Anticommutation bounds for the Kitaev–Ising model on a 9-site fragment of the face-centred cubic lattice

With Pauli matrices X, Y, Z on 9 sites, H is the sum of
ZᵢZⱼ + XᵢXⱼ on i–j = 1–6, 2–4, 3–7
ZᵢZⱼ + YᵢYⱼ on i–j = 2–6, 3–5, 7–8
2ZᵢZⱼ on i–j = 1–2, 3–4, 6–8, 7–9
Bound its lowest eigenvalue E₀.

Bounds, including those on the stars' eigenvalues, are rounded outwards (lower ones down, upper ones up). Percentages come from the printed bounds.

The 16 terms alone give E₀ ≥ −12×1 − 4×2 = −20. If strings P anticommute in pairs, (Σ cP)² = Σ c². Split H into such groups, and add up their minima:
  X₁X₆ + Y₂Y₆ + 2Z₆Z₈ ≥ −√6
  X₂X₄ + 2Z₁Z₂ ≥ −√5
  X₃X₇ + Y₃Y₅ + 2Z₃Z₄ ≥ −√6
  Y₇Y₈ + 2Z₇Z₉ ≥ −√5
  the 6 terms left, one by one, ≥ −6
So E₀ ≥ −6×1 − 2×√6 − 2×√5 ≥ −15.372.

Halving some terms between two groups does better:
  0.5X₁X₆ + Z₂Z₆ ≥ −√1.25
  0.5X₁X₆ + 0.5Y₂Y₆ + 2Z₆Z₈ ≥ −√4.5
  X₂X₄ + 0.5Y₂Y₆ + 2Z₁Z₂ ≥ −√5.25
  Z₃Z₇ + 0.5Y₇Y₈ ≥ −√1.25
  0.5X₃X₇ + Y₃Y₅ + 2Z₃Z₄ ≥ −√5.25
  0.5X₃X₇ + 0.5Y₇Y₈ + 2Z₇Z₉ ≥ −√4.5
  the 4 terms left, one by one, ≥ −4
So E₀ ≥ −4×1 − 2×√1.25 − 2×√4.5 − 2×√5.25 ≥ −15.062.

Or split H into stars, each with half of each of one site's bonds. Their lowest eigenvalues are at least −1.619 for {1,4,8}, −2.159 for {2,3,6,7} and −1 for {5,9}, so E₀ ≥ −15.493.

From above, take a stabilizer state with Z₂Z₄ = Z₃Z₇ = Z₂Z₆ = Z₃Z₅ = Z₇Z₈ = Z₁Z₂ = Z₃Z₄ = Z₇Z₉ = −1. Then Z₆Z₈ = Z₂Z₄·Z₃Z₇·Z₂Z₆·Z₇Z₈·Z₃Z₄ = −1 and Z₁Z₆ = Z₂Z₆·Z₁Z₂ = +1 (frustrated). The other 6 terms average 0, as each anticommutes with one of these (X₁X₆ with Z₂Z₆, X₂X₄ with Z₂Z₆, X₃X₇ with Z₃Z₅, Y₂Y₆ with Z₂Z₄, Y₃Y₅ with Z₃Z₇, Y₇Y₈ with Z₃Z₇). So E₀ ≤ −4×2 − 5×1 + 1 = −12.

Diagonalization certifies −12.66915 ≤ E₀ ≤ −12.66914. Relative to that upper bound, the groups are 19% off, the stars 22% and the stabilizer state 5.3%. A moment bound minimizes ⟨H⟩ requiring only ⟨O†O⟩ ≥ 0, for O in the span of 1 and:
  the 27 single Paulis (60 moments after symmetry): E₀ ≥ −18.107, 43% off
  the 16 terms, knowing only which anticommute (Lovász): E₀ ≥ −14.928, 18% off
  the terms, with their true products (110 moments): E₀ ≥ −13.149, 3.8% off
  + all strings on a site or bond (352 moments, 0.1 s): E₀ ≥ −12.812, 1.1% off
  + products of touching terms (658 moments, 0.2 s): E₀ ≥ −12.6719, 0.022% off
  + products of any two terms (1336 moments, 2 s): E₀ ≥ −12.66915, <0.001% off

Uncertified means of each type of term:
term | Lovász | last relaxation | a ground state
ZZ on 1–6, 2–4, 3–7 | −0.969 | −0.309 | −0.309
XX | −0.298 | −0.189 | −0.189
ZZ on 2–6, 3–5, 7–8 | −0.969 | −0.978 | −0.978
YY | −0.298 | −0.254 | −0.254
ZZ on 1–2, 3–4, 6–8, … | −0.917 | −0.935 | −0.935